Temple and Lehmann bounds for a hybrid string potential for bottomonium in the p wave

In the continuum in three dimensions, H = −0.2∇² + V(r), in GeV and GeV⁻¹, for two quarks of mass 5, with V(r) = √(1.25 + 0.04r²) + 0.05/r. Bound the lowest level E with ℓ = 1, using N-term polynomials in r times r² e^(−0.8r) or in r² times r² e^(−0.125r²) as reduced radial functions. Errors are relative to the kinetic energy.

Bounds are rounded outwards (lower ones down, upper ones up), and Temple's parameter ρ is rounded down. Errors and the gap come from the printed numbers.

Temple's bound, E ≥ ⟨H⟩ − σ²/(ρ − ⟨H⟩) with σ² = ⟨H²⟩ − ⟨H⟩², follows from (H − E)(H − ρ) ≥ 0. It needs a ρ above ⟨H⟩ and no higher than the rest of this sector's spectrum. Interval arithmetic shows V + 0.4/r² ≥ 3.77807 + 0.0024336/sinh²(0.078r) − 2.6307216 sech²(0.078r). That Pöschl–Teller potential, a constant plus 0.2[α²s(s − 1)/sinh²(αr) − α²b(b + 1) sech²(αr)] with α = 0.078, s = 2 and b = 46, adds 0.2[−α²(b − s − 2n)²] to that constant for n nodes. It therefore has its second level at 3.77807 + 0.2[−(0.078·42)²] ≈ 1.6316, so take ρ = 1.63. For reference, node counting gives 1.42431848 < E < 1.42431849, with a kinetic energy near 0.133. The tables give the N-term Ritz upper bound, that state's variance and Temple bound, and Lehmann's lower bound. Brackets give errors from the middle of the node count's interval.

For u = r² e^(−0.8r), Hu/u = 0.69/r − 0.128 + √(1.25 + 0.04r²). ⟨1/r⟩ = 2/5 = 0.4 and ⟨√(1.25 + 0.04r²)⟩ ≈ 1.3022962, so ⟨H⟩ ≈ 1.4502962. The square is 0.4761/r² − 0.17664/r + 1.266384 + 0.04r² + 1.38√(1.25 + 0.04r²)/r − 0.256√(1.25 + 0.04r²), so ⟨H²⟩ ≈ 0.101568 − 0.070656 + 1.266384 + 0.468750 + 0.686868 − 0.333388 ≈ 2.119526 and σ² ≈ 0.016167. Temple subtracts 0.016167/0.17970 ≈ 0.08997.
With u normalized and ru added, the matrices of 1, H and H² are S ≈ [[1, 3.125], [3.125, 11.7188]], H ≈ [[1.4503, 4.56675], [4.56675, 17.7555]] and G ≈ [[2.11953, 6.71346], [6.71346, 27.2305]]. From the unrounded entries, Ritz's equation is λ² − 3.17897λ + 2.50648 ≈ 0. Lehmann's bound, the best Temple bound in the span, is the root below ρ of det(G − ρH − λ(H − ρS)), here λ² − 3.71955λ + 3.21437 ≈ 0.
N | Ritz | its σ² | its Temple bound | Lehmann
1 | 1.451 (20%) | 0.0162 | 1.360 (48%) | 1.360 (48%)
2 | 1.449 (19%) | 0.0185 | 1.346 (59%) | 1.365 (45%)
3 | 1.4328 (6.4%) | 0.00555 | 1.404 (15%) | 1.4146 (7.3%)
4 | 1.42586 (1.2%) | 0.00234 | 1.4143 (7.5%) | 1.4199 (3.3%)
6 | 1.42506 (0.56%) | 0.00108 | 1.4197 (3.5%) | 1.4230 (0.99%)
8 | 1.424385 (0.050%) | 0.000241 | 1.4232 (0.84%) | 1.42391 (0.31%)
At N = 8 (1.3 s), the Ritz state's innermost 1% of probability carries 77% of σ², and its outermost 1% carries 7%.

For u = r² e^(−0.125r²), Hu/u = 0.05/r + 0.25 − 0.0125r² + √(1.25 + 0.04r²). ⟨1/r⟩ = 2/(3√π) ≈ 0.37612638903, ⟨r²⟩ = 10 and ⟨√(1.25 + 0.04r²)⟩ ≈ 1.2810019725, so ⟨H⟩ ≈ 1.424808292. The square is 0.0025/r² + 0.025/r + 1.3125 − 0.00125r + 0.03375r² + 0.00015625r⁴ + 0.1√(1.25 + 0.04r²)/r + 0.5√(1.25 + 0.04r²) − 0.025r²√(1.25 + 0.04r²), so ⟨H²⟩ ≈ 0.000416667 + 0.009403160 + 1.312500000 − 0.003761264 + 0.337500000 + 0.021875000 + 0.047015050 + 0.640500986 − 0.335256781 ≈ 2.03019282 and σ² ≈ 0.00011415. Temple subtracts 0.00011415/0.20519 ≈ 0.0005563.
Adding r²u gives S ≈ [[1, 10], [10, 140]], H ≈ [[1.42481, 14.3107], [14.3107, 209.112]] and G ≈ [[2.03019, 20.4934], [20.4934, 313.716]]. From the unrounded entries, Ritz's equation is λ² − 3.05926529λ + 2.32868980 ≈ 0. Lehmann's is λ² − 3.08396965λ + 2.36385699 ≈ 0.
N | Ritz | its σ² | its Temple bound | Lehmann
1 | 1.4248083 (0.37%) | 0.00011415 | 1.424251 (0.051%) | 1.424251 (0.051%)
2 | 1.4243415 (0.017%) | 0.0000183 | 1.424252 (0.050%) | 1.424255 (0.048%)
3 | 1.424331 (0.0094%) | 0.0000138 | 1.424263 (0.042%) | 1.424263 (0.042%)
4 | 1.4243275 (0.0068%) | 0.0000119 | 1.424269 (0.037%) | 1.424270 (0.036%)
6 | 1.4243223 (0.0029%) | 7.21×10⁻⁶ | 1.424287 (0.024%) | 1.424287 (0.024%)
8 | 1.4243203 (0.0014%) | 4.69×10⁻⁶ | 1.424297 (0.016%) | 1.424297 (0.016%)
At N = 8 (1.4 s), the Ritz state's innermost 1% of probability carries 74% of σ², and its outermost 1% carries 5%. The node count's ρ = 1.634 would take Lehmann's bound to 1.424300 (0.014%).

With ρ = 1.63, the tables give at best 1.424297 ≤ E ≤ 1.4243203, a gap of 0.018%.